Weighted clusters for the spin-1/2 XY model on the bilayer triangular lattice, J = (−1, −1), Δ = 0

Spins 1/2 sit on the infinite bilayer triangular lattice. Its 2D cell has two sites (A1, A2), and A1(1,0) is A1 shifted by (1,0) cells. Each cell's seven bonds form two symmetry classes:
class 1, J₁ = −1: A1–A1(1,0), A1–A1(0,1), A1–A1(1,−1), A2–A2(1,0), A2–A2(0,1), A2–A2(1,−1) (in a layer, making separate nets)
class 2, J₂ = −1: A1–A2 (rungs, making dimers)
H = Σ J (SˣᵢSˣⱼ + SʸᵢSʸⱼ + Δ SᶻᵢSᶻⱼ) counts each bond once, with Δ = 0 and ħ = 1. Bound the ground-state energy per site, e.

Bounds are rounded outwards (lower ones down, upper ones up). Unless stated otherwise, gaps and percentages come from the printed numbers.

Let t₁, t₂ be the means of ⟨SˣSˣ + SʸSʸ⟩ over each class and z₁, z₂ those of ⟨SᶻSᶻ⟩ over each class. Then e = −3t₁ − 0.5 t₂. One bond splits by its total Sᶻ, with levels −0.5, 0.5, 0. Term by term, e ≥ −(7/2) × 0.5 = −1.7500.

Any state bounds e from above. These repeat a unit along the given cell vectors, perhaps with commuting or disjoint gates on top, so that interval arithmetic can evaluate them on the infinite lattice.
optimized unit | repeated by | e ≤
two unentangled spins | (1,0) (0,1) | −0.875 + 10⁻⁶
two spins with 7 commuting gates exp(−iθSᶻSᶻ), one a bond, in local axes | (1,0) (0,1) | −0.9165
one 16-site cluster | (3,−2) (1,2) | −0.9022
one 16-site cluster joined by four 4-site gates | (2,−2) (1,3) | −0.9147

For Anderson's cluster bound, spread one cell's total couplings, −6 for t₁, −1 for t₂, 0 for z₁ and 0 for z₂, over the matching terms in a cluster, to make an operator W. Averaged over its symmetry copies, ⟨W⟩ = 2e in the ground state, so e ≥ λ/2 for its lowest eigenvalue λ. The weights can be tuned, and other terms added with weights that cancel over equivalent places, since neither changes that average. These are six of 42 clusters tried with tuned weights, each the best trade-off of bound and simplicity in its size range, except V, picked as a weaker contrast:
I, a class-1 bond with three of its ten neighbours: A1, A1(1,0), A2, A1(0,1), A1(1,−1)
II, A1 with six of its seven neighbours: A1, A1(−1,0), A1(0,−1), A1(−1,1), A1(0,1), A1(1,−1), A2
III, A1 with its seven neighbours and one further site: A1, A1(−1,0), A1(0,−1), A1(−1,1), A1(1,0), A1(0,1), A1(1,−1), A2, A2(−1,0)
IV, a class-1 bond with its ten neighbours: A1, A1(1,0), A1(0,1), A1(1,−1), A2, A2(1,0), A1(−1,0), A1(2,0), A1(0,−1), A1(1,1), A1(−1,1), A1(2,−1)
V, a class-1 triangle with six of its twelve neighbours and three further sites: A1, A1(1,0), A1(0,1), A1(1,1), A1(1,−1), A1(−1,1), A2, A2(1,0), A2(0,1), A2(1,1), A2(1,−1), A2(−1,1)
VI, a class-1 bond with its ten neighbours and two further sites: A1, A1(1,0), A1(0,1), A1(1,−1), A2, A2(1,0), A2(0,1), A2(1,−1), A1(−1,0), A1(2,0), A1(0,−1), A1(1,1), A1(−1,1), A1(2,−1)

The table has certified lower bounds on e, with the number of free weights in brackets. The gap is from a row's best bound to the best trial state's energy, relative to that energy's magnitude, 0.9165.
cluster | sites | bonds by class | equal weights | tuned weights | added pair terms | added four-site terms | gap | seconds
I | 5 | 5+1 | −1.0901 | −1.0772 (4) | −1.0746 (6) | −1.0743 (10) | 17% | <0.1
II | 7 | 9+1 | −1.0392 | −1.0085 (8) | −1.0076 (16) | −1.0071 (122) | 9.9% | 0.4
III | 9 | 13+2 | −1.0202 | −0.9851 (16) | −0.9789 (34) | not run | 6.8% | 0.8
IV | 12 | 20+2 | −1.0048 | −0.9656 (12) | −0.9581 (30) | not run | 4.5% | 6
V | 12 | 18+6 | −1.0070 | −0.9938 (4) | −0.9937 (6) | −0.9936 (89) | 8.4% | 3
VI | 14 | 24+4 | −0.9941 | −0.9617 (16) | −0.9544 (46) | not run | 4.1% | 46
On VI, tuned weights close 42% of the gap from −0.9941 and added pair terms 9.4%. The 9 sites of III beat the 12 of V by 0.0147.

Number the sites of IV from 1 to 12. Each row's terms share its weight evenly.
for | terms | equal weight | mean in a ground state of that W | tuned weight
t₁ | 1–2 | −0.3 | 0.248 | −4.64
t₁ | 1–3, 1–4, 2–3, 2–4 | −1.2 | 0.264 | −0.5
t₁ | 1–7, 2–8 | −0.6 | 0.270 | −0.62
t₁ | 1–9, 1–11, 2–10, 2–12 | −1.2 | 0.273 | −0.96
t₁ | 3–10, 3–11, 4–9, 4–12 | −1.2 | 0.296 | 0.2
t₁ | 5–6 | −0.3 | 0.329 | 0.21
t₁ | 7–9, 7–11, 8–10, 8–12 | −1.2 | 0.315 | 0.31
t₂ | 1–5, 2–6 | −1 | 0.295 | −1
z₁ | 1–2 | 0 | −0.019 | −3.9
z₁ | 1–3, 1–4, 2–3, 2–4 | 0 | −0.028 | 1.01
z₁ | 1–7, 2–8 | 0 | −0.031 | 0.57
z₁ | 1–9, 1–11, 2–10, 2–12 | 0 | −0.032 | 1.46
z₁ | 3–10, 3–11, 4–9, 4–12 | 0 | −0.060 | 0.26
z₁ | 5–6 | 0 | −0.089 | 0.25
z₁ | 7–9, 7–11, 8–10, 8–12 | 0 | −0.075 | 0.35
z₂ | 1–5, 2–6 | 0 | −0.059 | 0
Equal weights let t₁ be 0.248 on 1–2 but 0.329 on the equivalent 5–6. Tuning gives these two terms the weights −4.6 and 0.21, and both means become 0.277 in a mixture of the tuned W's lowest states. For total Sᶻ = 0, 1, 2, 3, 4, W's lowest levels are −1.9315, −1.9315, −1.9288, −1.9302, −1.8067, and no other sector goes below the least of them. With these rounded weights, interval Cholesky factorization proves W ≥ −1.9316, so e ≥ −0.9658. The table's −0.9656 comes from a separate certificate, with the weights tuned to seven decimals.

That optimum still tells apart operators that the lattice makes equivalent. Added terms equalize the sets (a), (b) and (c) in turn, each the best of up to four tried, using eight of the 18 further free weights.
set | added terms | mean just before its turn | weight
(a) | Sᶻ₁Sᶻ₆, Sᶻ₂Sᶻ₅ | −0.010 | 0.95
(a) | Sᶻ₃Sᶻ₅, Sᶻ₃Sᶻ₆, Sᶻ₄Sᶻ₅, Sᶻ₄Sᶻ₆ | −0.025 | −0.81
(a) | Sᶻ₅Sᶻ₇, Sᶻ₆Sᶻ₈ | −0.027 | −0.04
(a) | Sᶻ₅Sᶻ₉, Sᶻ₆Sᶻ₁₀, Sᶻ₅Sᶻ₁₁, Sᶻ₆Sᶻ₁₂ | −0.028 | −0.1
(b) | SˣSˣ + SʸSʸ on 1–8, 2–7 | 0.259 | −1
(b) | SˣSˣ + SʸSʸ on 3–9, 3–12, 4–10, 4–11 | 0.274 | 0.94
(b) | SˣSˣ + SʸSʸ on 9–12, 10–11 | 0.265 | 0.06
(c) | SˣSˣ + SʸSʸ on 1–10, 1–12, 2–9, 2–11 | 0.259 | −1.65
(c) | SˣSˣ + SʸSʸ on 3–4 | 0.277 | 0.64
(c) | SˣSˣ + SʸSʸ on 3–7, 3–8, 4–7, 4–8 | 0.268 | 1.03
(c) | SˣSˣ + SʸSʸ on 9–11, 10–12 | 0.268 | −0.02
The 16 earlier weights are now 1.04, −6.24, −0.92, −0.85, 0.43, 0.2, 0.34, −1, 2.22, −4.39, 0.37, 1.44, −0.25, 0.2, 0.41, 0. With this rounding, W ≥ −1.9188, so e ≥ −0.9594, a gain of 0.0064. With unrounded weights, the three steps bring 16%, 4% and 80% of the gain. The table's −0.9581 comes from a separate certificate, with all 30 free weights tuned to seven decimals.

The best lower bound is the table's entry for VI with added pair terms, whose certificate isn't printed. So −0.9544 ≤ e ≤ −0.9165, which is 0.0415 to 0.0794 below the unentangled state's −0.875. Quantum Monte Carlo on 968 sites at temperature 1/40 gives an uncertified −0.9228 ± 0.0003, 83% of the way from the lower bound to the upper.
uncertified mean | optimum of cluster VI | best trial state | difference × coefficient in e
t₁ | 0.2731 | 0.2629 | 0.0306
t₂ | 0.2702 | 0.2555 | 0.0074
z₁ | −0.0275 | −0.0215 | 0.0000
z₂ | −0.0272 | −0.0193 | 0.0000
The last column adds up to 0.0380, which differs from cluster VI's gap of 0.0379 owing to rounding.

Retuning cluster IV, without added terms, at other values of Δ gives these bounds, beside its uncertified means:
Δ | e ≥ | t₁ | t₂ | z₁ | z₂
−0.6 | −1.0327 | 0.27 | 0.27 | −0.04 | −0.03
−0.4 | −1.0090 | 0.28 | 0.27 | −0.03 | −0.03
−0.2 | −0.9867 | 0.28 | 0.27 | −0.03 | −0.03
0.2 | −0.9456 | 0.28 | 0.27 | −0.03 | −0.02
0.4 | −0.9267 | 0.28 | 0.27 | −0.03 | −0.02
0.8 | −0.8914 | 0.27 | 0.27 | −0.02 | −0.02
Used as a trial state at another Δ, the original ground state has energy e + (−3z₁ − 0.5 z₂)(Δ), which can't be below that row's bound. Since e ≤ −0.9165, Δ = 0.8 gives 3z₁ + 0.5 z₂ ≤ (−0.8914 + 0.9165)/(−0.8) ≤ −0.031 and Δ = −0.6 gives 3z₁ + 0.5 z₂ ≥ (−1.0327 + 0.9165)/0.6 ≥ −0.194.